Ground-state bootstrap of coupled anharmonic modes

On the whole of ℝ³, with ħ = 1, H = ½(p_x² + p_y² + p_z²) + V and
  V = x² + 0.25x⁴ + 0.5y² + 0.25y⁴ − z² + 0.1z⁴ + 2x²y² + 0.5xy − 0.5yz.
Bound the ground energy E₀ on both sides.

Bounds, including derived ones, are rounded outwards (lower ones down, upper ones up). Widths, growth factors and percentages come from the printed numbers.

The ground state is invariant under (x, y, z) → (−x, −y, −z). The partial derivatives of V are
  V_x = x³ + 4xy² + 2x + 0.5y
  V_y = 4x²y + y³ + 0.5x + y − 0.5z
  V_z = 0.4z³ − 0.5y − 2z
Stationarity, ⟨[H, O]⟩ = 0, gives
  O = xp_x: ⟨p_x²⟩ = ⟨x⁴⟩ + 4⟨x²y²⟩ + 2⟨x²⟩ + 0.5⟨xy⟩
  O = yp_y: ⟨p_y²⟩ = 4⟨x²y²⟩ + ⟨y⁴⟩ + 0.5⟨xy⟩ + ⟨y²⟩ − 0.5⟨yz⟩
  O = zp_z: ⟨p_z²⟩ = 0.4⟨z⁴⟩ − 0.5⟨yz⟩ − 2⟨z²⟩
  O = xp_y − yp_x: 3⟨x³y⟩ − 3⟨xy³⟩ + 0.5⟨x²⟩ − ⟨xy⟩ − 0.5⟨xz⟩ − 0.5⟨y²⟩ = 0
  O = xp_z − zp_x: −⟨x³z⟩ − 4⟨xy²z⟩ + 0.4⟨xz³⟩ − 0.5⟨xy⟩ − 4⟨xz⟩ − 0.5⟨yz⟩ = 0
So E₀ = ⟨ε⟩, with ε = 0.75x⁴ + 6x²y² + 0.75y⁴ + 0.3z⁴ + 2x² + xy + y² − yz − 2z².

Every state has ⟨O†O⟩ ≥ 0, and the ground state also has ⟨O†[H, O]⟩ ≥ 0, as O cannot lower its energy. For O = ∂_x + W, with a polynomial W, these are ⟨P⟩ ≥ 0 and ⟨N⟩ ≥ 0, where
  P = xV_x + W² − W_x, N = ½V_xx − 2WV_x + 0.5|∇W|², and likewise in the other variables.

From below:
  O = ∂_x + 1.7x + 0.1y: P₁ = x⁴ + 4x²y² + 4.89x² + 0.84xy + 0.01y² − 1.7
  O = ∂_y + 0.1x + 1.4y − 0.3z: P₂ = 4x²y² + y⁴ + 0.01x² + 0.78xy − 0.06xz + 2.96y² − 1.34yz + 0.09z² − 1.4
  O = ∂_z − 0.3y + 0.2z: P₃ = 0.4z⁴ + 0.09y² − 0.62yz − 1.96z² − 0.2
  ε − 0.5P₁ − 0.5P₂ − 0.5P₃ = 0.25x⁴ + 2x²y² + 0.25y⁴ + 0.1z⁴ − 0.45x² + 0.19xy + 0.03xz − 0.53y² − 0.02yz − 1.065z² + 1.65
This equals −1.57 + vᵀGv, where the positive pivots of G's Gaussian elimination show that it is a sum of squares:
  v = (z², yz, y², xz, xy, x², 1), G = [0.1, 0, −0.002, 0, 0, −0.006, −0.5325; 0, 0.004, 0, 0, 0.013, 0.009, −0.01; −0.002, 0, 0.25, −0.013, 0, 0.21, −0.265; 0, 0, −0.013, 0.012, −0.009, 0, 0.015; 0, 0.013, 0, −0.009, 1.58, 0, 0.095; −0.006, 0.009, 0.21, 0, 0, 0.25, −0.225; −0.5325, −0.01, −0.265, 0.015, 0.095, −0.225, 3.22], pivots ≈ 0.10, 0.0040, 0.25, 0.011, 1.5, 0.042, 0.045
Hence E₀ ≥ −1.57.

From above:
  O = ∂_x + 2.4x + 0.04y: N₄ = −4.8x⁴ − 0.08x³y − 19.2x²y² − 0.32xy³ − 8.1x² − 2.56xy + 1.96y² + 3.8808
  O = ∂_y + 0.04x + 2.1y − 0.02z: N₅ = −0.32x³y − 16.8x²y² + 0.16x²yz − 0.08xy³ − 4.2y⁴ + 0.04y³z + 1.96x² − 2.18xy + 0.06xz − 2.7y² + 2.14yz − 0.02z² + 2.706
  O = ∂_z − 0.02y + 0.44z: N₆ = 0.016yz³ − 0.352z⁴ − 0.02y² + 0.36yz + 2.36z² − 0.903
  −ε − 0.24N₄ − 0.29N₅ − 0.87N₆ = 0.402x⁴ + 0.112x³y + 3.48x²y² − 0.0464x²yz + 0.1xy³ + 0.468y⁴ − 0.0116y³z − 0.01392yz³ + 0.00624z⁴ − 0.6244x² + 0.2466xy − 0.0174xz − 0.67y² + 0.0662yz − 0.0474z² − 0.930522
This equals −1.35 + vᵀGv:
  v = (z², yz, y², xz, xy, x², 1), G = [0.00624, −0.00696, −0.005, 0, 0, −0.003, −0.0237; −0.00696, 0.01, −0.0058, 0, −0.009, −0.006, 0.0331; −0.005, −0.0058, 0.468, 0.009, 0.05, 0.41, −0.335; 0, 0, 0.009, 0.006, −0.0172, 0, −0.0087; 0, −0.009, 0.05, −0.0172, 2.66, 0.056, 0.1233; −0.003, −0.006, 0.41, 0, 0.056, 0.402, −0.3122; −0.0237, 0.0331, −0.335, −0.0087, 0.1233, −0.3122, 0.419478], pivots ≈ 0.0062, 0.0022, 0.41, 0.0058, 2.6, 0.031, 0.042
Hence E₀ ≤ 1.35.

Give weight 1 to x, y and z and weight 2 to each momentum. Both conditions, for all O up to a total weight, and stationarity, for products of two such O, form a semidefinite program in the moments. Its least and greatest ⟨H⟩ bound E₀, and its duals are checked exactly. The width between the bounds is relative to the zero-point energy, E₀ − min V ≈ 2.81.

constraints | free moments | lower | upper | width | seconds
⟨V⟩ with position moments only | 21 | −3.0117 | none | — | 0.02
weight 2, without ⟨O†[H, O]⟩ ≥ 0 | 18 | −1.47 | none | — | 0.04
weight 2 (13 operators) | 18 | −1.47 | 1.17 | 0.94 | 0.05
weight 3 (32 operators) | 52 | −0.31 | 0.78 | 0.39 | 0.2
weight 4 (71 operators) | 109 | −0.2054 | 0.15 | 0.13 | 3
weight 5 (140 operators) | 225 | −0.19765 | −0.183 | 0.0052 | 41

Trial states give E₀ ≤ −0.168 (Hartree product) and E₀ ≤ −0.19667 (34 oscillator states a variable). The bootstrap's upper bound passes the first at weight 5.

With constraints left out at weight 4, each bound's distance from the opposite end of the best interval, [−0.19765, −0.19667], grows by the factor in brackets:

restriction | lower | upper
momenta appear in no product | −0.60 (×46) | 1.14 (×3.8)
no product of two momenta | −0.231 (×3.9) | 0.17 (×1.1)
⟨O†O⟩ only without momenta | −0.87 (×77) | 0.29 (×1.4)
no O of weight 4 acts on x | −0.2065 (×1.1) | 0.19 (×1.1)
no O of weight 4 acts on z | −0.31 (×13) | 0.75 (×2.7)

The same constraints bound other means. The further columns are uncertified.

mean of | certified at weight 4 | a loose optimum at weight 2, without ⟨O†[H, O]⟩ ≥ 0 | Hartree product state
x² | [0.2473, 0.2509] | 0.2955 | 0.24
y² | [0.392, 0.434] | 0.68 | 0.42
z² | [3.4, 4.7] | 5.34 | 4.67
xy | [−0.0273, −0.0237] | −0.057 | −0.015
yz | [0.57, 0.82] | 1.29 | 0.77
xz | [−0.080, −0.054] | −0.14 | −0.088
x⁴ | [0.1813, 0.1859] | 0.2854 | 0.17
p_x² | [1.018, 1.036] | 0.86 | 1.05

The loose optimum has ⟨x⁴⟩/⟨x²⟩² = 3.27, while the true ratio is in [2.88, 3.04]. A Gaussian with variances 0.24, 0.28 and 0.26, centred at (0.04, −0.37, −2.1), gives E₀ ≤ −0.1485, above the best upper bound by 1.7% of the zero-point energy. The harmonic approximation min V + ½Σω, with min V ≈ −3.012 and ω ≈ 1.61, 2.07, 2.15, gives −0.097, which is provably too high.